Six s and d bosons between the U(5), O(6) and SU(3) limits: the lowest L = 2 level

In the interacting boson model of a nucleus, six bosons occupy one s and five d states. With n_d the number of d bosons, d̃_m = (−1)^m d_(−m) and T_k = [d† × d̃] coupled to rank k,
H = 20 n_d − Q·Q + 2 T₃·T₃, Q = d†s + s†d̃ − 0.4 (√7/2) T₂,
in units of the quadrupole strength. Bound E, the lowest energy with angular momentum L = 2.

After allowing for any numerical error, bounds are rounded outwards (lower ones down, upper ones up), and gaps come from the printed numbers. In the pair matrices, diagonal elements are rounded down, and the others away from zero.

Q = 0.6 Q′ + 0.4 Q″ mixes generators of O(6) and SU(3), so Q·Q = 0.6 Q′·Q′ + 0.4 Q″·Q″ − 0.42 T₂·T₂. In the labels σ of O(6) and τ of O(5), Q′·Q′ = σ(σ + 4) − τ(τ + 3), while Q″·Q″ = C/2 − 3L(L + 1)/8 with the SU(3) Casimir C = λ² + μ² + λμ + 3λ + 3μ, and T₂·T₂ = [4n_d(n_d + 5) − 4τ(τ + 3) + L(L + 1)]/14. Also T₃·T₃ = τ(τ + 3)/2 − L(L + 1)/10. So at L = 2, H = f − 0.6 σ(σ + 4) − 0.2 C, with f = 20.6 n_d + 0.12 n_d² + 1.48 τ(τ + 3) − 0.12, and E is at least the sum of the parts' minima. This L allows τ = 1, 2, 4, 5 with n_d = τ, τ + 2, …, and f is least at n_d = 1, τ = 1. With σ ≤ 6 and C ≤ 12·15 (at λ = 12, μ = 0), E ≥ 26.52 − 36 − 36 ≥ −45.48. The first two parts both conserve τ, and together are tridiagonal in n_d, since σ(σ + 4) = 6·10 − P†P with P = d̃·d̃ − s². At τ = 1 the diagonal is (2.52, 44.68, 97.4) and the off-diagonal −0.6·(√280, √216), with no eigenvalue below 0.21. Next, τ = 2 has none below 25.96, τ = 4 none below 90.51 and τ = 5 none below 129.08. So E ≥ 0.21 − 36 ≥ −35.79.

H is also a sum over 15 pairs, once one-body terms are shared among 5 partners. On the pair states (s², d²) of spin 0, (sd, d²) of spin 2 and d² of spin 4, the pair Hamiltonian, rounded so that its lowest eigenvalues can only fall, is [−2, −4.4722; −4.4722, 2.448], [1.304, 1.4967; 1.4967, 11.928] and 8.848, with lowest eigenvalues ≥ −4.7707, 1.0971 and 8.848. So E ≥ 15·(−4.7707) ≥ −71.57. Fixing ⟨L·L⟩ = 6 gives −40.96. That optimum is no state, since its unrounded moments give ⟨|d†s − s†d̃|²⟩ ≈ −4.0 and ⟨T₃·T₃⟩ ≈ −0.95.

Squares of one-body operators can't be negative, so they can be subtracted from H first, as can any multiple of L·L − 6, which vanishes in this sector. The best choice, rounded, is O₁†·O₁ + 1.028 (L·L − 6), with O₁ = −0.39 d†s + 1.37 s†d̃ + 0.08 (√7/2) T₂. The pair matrices become [−1.893, −2.0827; −2.0827, 11.9503], [−2.0772, 1.35; 1.35, 15.2895] and −2.1937, with lowest eigenvalues ≥ −2.1996, −2.1816 and −2.1937. So E ≥ 15·(−2.1996) ≥ −33.00. Unrounded, the bound is −32.96. Reoptimized, it falls to −37.63 without the squares of rank 2, while any other one kind can be left out to these digits.

The lowest L = 2 states of the three symmetry limits, and diagonalization (41 states), give upper bounds. The relaxations' moments are uncertified.
source | bound on E | ⟨n_d⟩ | ⟨n_d²⟩ | ⟨Q·Q⟩ | ⟨T₃·T₃⟩
U(5) vibrator | ≤ −13.47 | 1.00 | 1.00 | 36.28 | 1.40
O(6) γ-soft rotor | ≤ −5.99 | 2.43 | 7.43 | 57.37 | 1.40
SU(3) rotor | ≤ 22.53 | 3.73 | 15.38 | 59.87 | 3.93
diagonalization | ≤ −20.90 | 1.33 | 2.33 | 50.48 | 1.50
with squares (50 ms) | ≥ −32.96 | 0.69 | 2.50 | 47.52 | 0.37
pairs and L·L (20 ms) | ≥ −40.96 | 0.93 | 5.55 | 57.57 | −0.95
So −32.96 ≤ E ≤ −20.90, with the lower bound from the unrounded squares, which aren't printed. Relative to the quadrupole energy 50.48, the gaps are 49% for the separate Casimirs, 29% for the tridiagonal bound, 40% for pairs with ⟨L·L⟩ fixed and 24% with squares. Those last two fix only the mean of L·L, and mixing 1/26 of the true L = 12 level into the L = 0 one meets that at the energy (1/26)·132.72 + (25/26)·(−38.66) ≈ −32.07, which no positivity condition could exclude.

Two lower bounds and the upper bound, for even L up to 8:
L | tridiagonal | with squares | E ≤
0 | −56.82 | −39.07 | −38.66
2 | −35.79 | −32.96 | −20.90
4 | −10.32 | −18.56 | 1.60
6 | 19.39 | 4.11 | 28.48
8 | 53.19 | 36.02 | 59.44
E(2) − E(0) lies between 5.70 and 18.17, and the ratio [E(4) − E(0)]/[E(2) − E(0)] between 1.58 and 7.07.